Anticommutation bounds for the Kitaev model in a field on a 10-site fragment of the honeycomb lattice

With Pauli matrices X, Y, Z on 10 sites, H is the sum of
−2XᵢXⱼ on i–j = 2–5, 6–9, 8–10
−3YᵢYⱼ on i–j = 1–2, 3–6, 4–5, 8–9
−ZᵢZⱼ on i–j = 2–3, 5–8, 6–7
−2Zᵢ on every site
Bound its lowest eigenvalue E₀.

Bounds, including those on the stars' eigenvalues, are rounded outwards (lower ones down, upper ones up). Percentages come from the printed bounds.

The 20 terms alone give E₀ ≥ −13×2 − 4×3 − 3×1 = −41. If strings P anticommute in pairs, (Σ cP)² = Σ c². Split H into such groups, and add up their minima:
  −2X₂X₅ − 3Y₁Y₂ − 2Z₂ ≥ −√17
  −2X₆X₉ − 3Y₃Y₆ − 2Z₆ ≥ −√17
  −2X₈X₁₀ − 3Y₈Y₉ − 2Z₈ ≥ −√17
  −3Y₄Y₅ − 2Z₄ ≥ −√13
  the 9 terms left, one by one, ≥ −15
So E₀ ≥ −3×√17 − √13 − 3×1 − 6×2 ≥ −30.975.

Halving some terms between two groups does better:
  −X₂X₅ − 1.5Y₁Y₂ − 2Z₂ ≥ −√7.25
  −X₂X₅ − 1.5Y₄Y₅ − 2Z₅ ≥ −√7.25
  −X₆X₉ − 1.5Y₃Y₆ − 2Z₆ ≥ −√7.25
  −X₆X₉ − 1.5Y₈Y₉ − 2Z₉ ≥ −√7.25
  −X₈X₁₀ − 1.5Y₈Y₉ − 2Z₈ ≥ −√7.25
  −X₈X₁₀ − 2Z₁₀ ≥ −√5
  −1.5Y₁Y₂ − 2Z₁ ≥ −2.5
  −1.5Y₃Y₆ − 2Z₃ ≥ −2.5
  −1.5Y₄Y₅ − 2Z₄ ≥ −2.5
  the 4 terms left, one by one, ≥ −5
So E₀ ≥ −5×√7.25 − √5 − 3×2.5 − 3×1 − 2 ≥ −28.199.

Or split H into stars, each with the field on a site and half of each of its bonds. Their lowest eigenvalues are at least −2.5 for {1,4,7}, −3.083 for {2,5,6,8}, −2.916 for {3}, −2.693 for {9} and −2.237 for {10}, so E₀ ≥ −27.678.

From above, take a stabilizer state with Z₁ = Z₂ = Z₃ = Z₄ = Z₅ = Z₆ = Z₇ = Z₈ = Z₉ = Z₁₀ = +1. Then Z₂Z₃ = Z₂·Z₃ = +1, Z₅Z₈ = Z₅·Z₈ = +1 and Z₆Z₇ = Z₆·Z₇ = +1. The other 7 terms average 0, as each anticommutes with one of these (X₂X₅ with Z₂, X₆X₉ with Z₆, X₈X₁₀ with Z₈, Y₁Y₂ with Z₁, Y₃Y₆ with Z₃, Y₄Y₅ with Z₄, Y₈Y₉ with Z₈). So E₀ ≤ −10×2 − 3×1 = −23.

Diagonalization certifies −27.14729 ≤ E₀ ≤ −27.14728. Relative to that upper bound, the groups are 3.9% off, the stars 2.0% and the stabilizer state 15%. A moment bound minimizes ⟨H⟩ requiring only ⟨O†O⟩ ≥ 0, for O in the span of 1 and:
  the 30 single Paulis (87 moments after symmetry): E₀ ≥ −28.250, 4.1% off
  the 20 terms, knowing only which anticommute (Lovász): E₀ ≥ −27.491, 1.3% off
  the terms, with their true products (173 moments): E₀ ≥ −27.276, 0.47% off
  + all strings on a site or bond (656 moments, 0.2 s): E₀ ≥ −27.1489, 0.0060% off
  + products of touching terms (822 moments, 0.3 s): E₀ ≥ −27.1478, 0.0019% off
  + products of any two terms (3240 moments, 12 s): E₀ ≥ −27.1473, <0.001% off

Uncertified means of each type of term:
term | Lovász | last relaxation | a ground state
XX | 0.327 | 0.295 | 0.295
YY | 0.515 | 0.483 | 0.483
ZZ | 0.800 | 0.753 | 0.753
Z | 0.848 | 0.866 | 0.866